Exactly solvable pieces for the spin-1 Heisenberg model on a partly bond-decorated kisrhombille lattice, J = (1, 1, 1, 1)

Spins 1 sit on the infinite kisrhombille lattice with an extra site on each bond of one kind. Its 2D cell has twelve sites (A, B1, B2, C1 to C3, D1 to D6), and D6(1,0) is D6 shifted by (1,0) cells. Each cell's 24 bonds form four symmetry classes:
class 1, J₁ = 1: B1–D1, B1–D2, B1–D4, B2–D3, B2–D5, B2–D6(1,0) (making three-arm stars)
class 2, J₂ = 1: A–D1(0,−1), A–D2(1,−1), A–D3(0,−1), A–D4, A–D5, A–D6 (making six-arm stars)
class 3, J₃ = 1: B1–C1, B1–C2, B1–C3(−1,1), B2–C1(1,0), B2–C2, B2–C3 (original bonds, making a connected net)
class 4, J₄ = 1: A–C1, A–C1(1,−1), A–C2, A–C2(0,−1), A–C3, A–C3(−1,0) (original bonds, making a connected net)
H = Σ J Sᵢ·Sⱼ counts each bond once, with ħ = 1. Bound the ground-state energy per site, e.

Decimal bounds are rounded outwards (lower ones down, upper ones up). Gaps and percentages come from the printed numbers.

Let cₖ be the mean of ⟨S·S⟩ over class k. The classes have 1/2, 1/2, 1/2 and 1/2 bonds per site, so e = (1/2)c₁ + (1/2)c₂ + (1/2)c₃ + (1/2)c₄. An operator inequality on a small piece, averaged over its symmetry copies, constrains c₁, c₂, c₃ and c₄ in any state. Minimizing e under such constraints gives a lower bound. A piece's sites are numbered as listed, and a sum of spins shares its letter with its quantum number.

Single bonds allow −2 ≤ c₁, c₂, c₃, c₄ ≤ 1, so e ≥ −4, with the optimum c = (−2, −2, −2, −2).

Stars.
(a) On the six-arm star {B1, C1, C2, D1, D2, D4, C3(−1,1)}, K = S₂+…+S₇ and T = S₁+K give S₁·K = (1/2)T(T+1) − (1/2)K(K+1) − 1, with minimum −7 at (K, T) = (6, 5) (next −6 at (5, 4), then −5 at (4, 3)). Its bonds 1–4, 1–5, 1–6 (class 1) and 1–2, 1–3, 1–7 (class 3) give 3c₁ + 3c₃ ≥ −7, which the last optimum's −12 violates.
(b) On the twelve-arm star {A, C1, C2, C3, D4, D5, D6, C2(0,−1), C3(−1,0), D1(0,−1), D3(0,−1), C1(1,−1), D2(1,−1)}, K = S₂+…+S₁₃ and T = S₁+K give S₁·K = (1/2)T(T+1) − (1/2)K(K+1) − 1, with minimum −13 at (K, T) = (12, 11) (next −12 at (11, 10), then −11 at (10, 9)). Its six class-2 and six class-4 bonds give 6c₂ + 6c₄ ≥ −13, which the last optimum's −24 violates.
By (a) and (b), e = (1/6)(3c₁ + 3c₃) + (1/12)(6c₂ + 6c₄) ≥ −7/6 − 13/12 = −9/4, now at c = (−4/3, −7/6, −1, −1).

Complete multipartite pieces.
(c) On the square {A, B1, C1, D4} (opposite corners first), K = S₁+S₂, L = S₃+S₄ and T = K+L give K·L = (1/2)T(T+1) − (1/2)L(L+1) − (1/2)K(K+1), with minimum −6 at (K, L, T) = (2, 2, 0) (next −5 at (2, 2, 1)). Its bonds 2–4 (class 1), 1–4 (class 2), 2–3 (class 3) and 1–3 (class 4) give c₁ + c₂ + c₃ + c₄ ≥ −6, which the last optimum's −9/2 satisfies.
They gain nothing, as c = (−4/3, −7/6, −1, −1) still satisfies all 3 inequalities kept for these pieces. The others are 2c₃ + 2c₄ ≥ −6, from equal weights on the square {A, B1, C1, C2} (opposite corners first); and c₁ + c₂ + 2c₃ + 2c₄ ≥ −8, from equal weights on the complete bipartite graph of 2 + 3 sites {A, B1, C1, C2, D4}.

Trial states give upper bounds.
Put C1, C2, C3, D1, D2, D3, D4, D5 and D6 down and A, B1 and B2 up in every cell. Then 6 of 6, 6 of 6, 6 of 6 and 6 of 6 bonds are antiparallel, so c = (−1, −1, −1, −1) and e ≤ −2.
On each antiparallel bond, with i up and j down, now apply exp(−2iθ SˣᵢSʸⱼ), and write s = sin θ, u = cos θ. These gates commute, and a partner of spin S shortens a site's mean spin by u^(2S). Summing 2S over a site's partners gives m = 24 (A), 12 (B1, B2), 8 (C1, C2, C3) and 4 (D1, D2, D3, D4, D5, D6). With g = uᵐ⁻¹, a gated bond's ⟨S·S⟩ is multiplied by gᵢgⱼ + s(gᵢ + gⱼ):
  c₁ = −u¹⁴ − su³ − su¹¹
  c₂ = −u²⁶ − su³ − su²³
  c₃ = −u¹⁸ − su⁷ − su¹¹
  c₄ = −u³⁰ − su⁷ − su²³
At s = 0.09, c ≈ (−1.1196, −1.0705, −1.1030, −1.0546) and e ≤ −2.1738.

Each row keeps the pieces above it, except in the last column. Gaps run from the exact fractions above to the −2.1738 of the gated state, relative to its magnitude.
pieces added | inequalities kept for these pieces (the strongest for each left side) | e ≥ | gap | e ≥ from these and single bonds
single bonds | 8 | −4.0000 | 84% | −4.0000
stars | 18 | −2.2500 | 3.5% | −2.2500
complete multipartite pieces | 3 | −2.2500 | 3.5% | −3.0000
The last column also rests on:
  for complete multipartite pieces, e = (1/2)(c₁ + c₂ + c₃ + c₄) ≥ −3
Of the inequalities kept in all rows together, 16 aren't printed above, as no bound in the table needs them.

So −2.2500 ≤ e ≤ −2.1738. The gated state leaves slack 0.3322 in (a) and 0.2494 in (b). Multiplied by 1/6 and 1/12, that is 73% and 27% of the gap of 0.0762. With e ≤ −2.1738, single bonds and the lettered inequalities force c₁ ≤ −0.180; c₂ ≤ −0.014; c₃ ≤ −0.180; c₄ ≤ −0.014.

Varying J₂ alone also uses:
  6c₄ ≥ −7, from equal weights on the six-arm star {A, C1, C2, C3, C2(0,−1), C3(−1,0), C1(1,−1)}
  6c₂ ≥ −7, from equal weights on the six-arm star {A, D4, D5, D6, D1(0,−1), D3(0,−1), D2(1,−1)}
The bound is then a broken line:
J₂ | optimal c | e ≥
0 to 1 | (−4/3, −1, −1, −7/6) | −7/4 − (1/2)J₂
1 to 2 | (−4/3, −7/6, −1, −1) | −5/3 − (7/12)J₂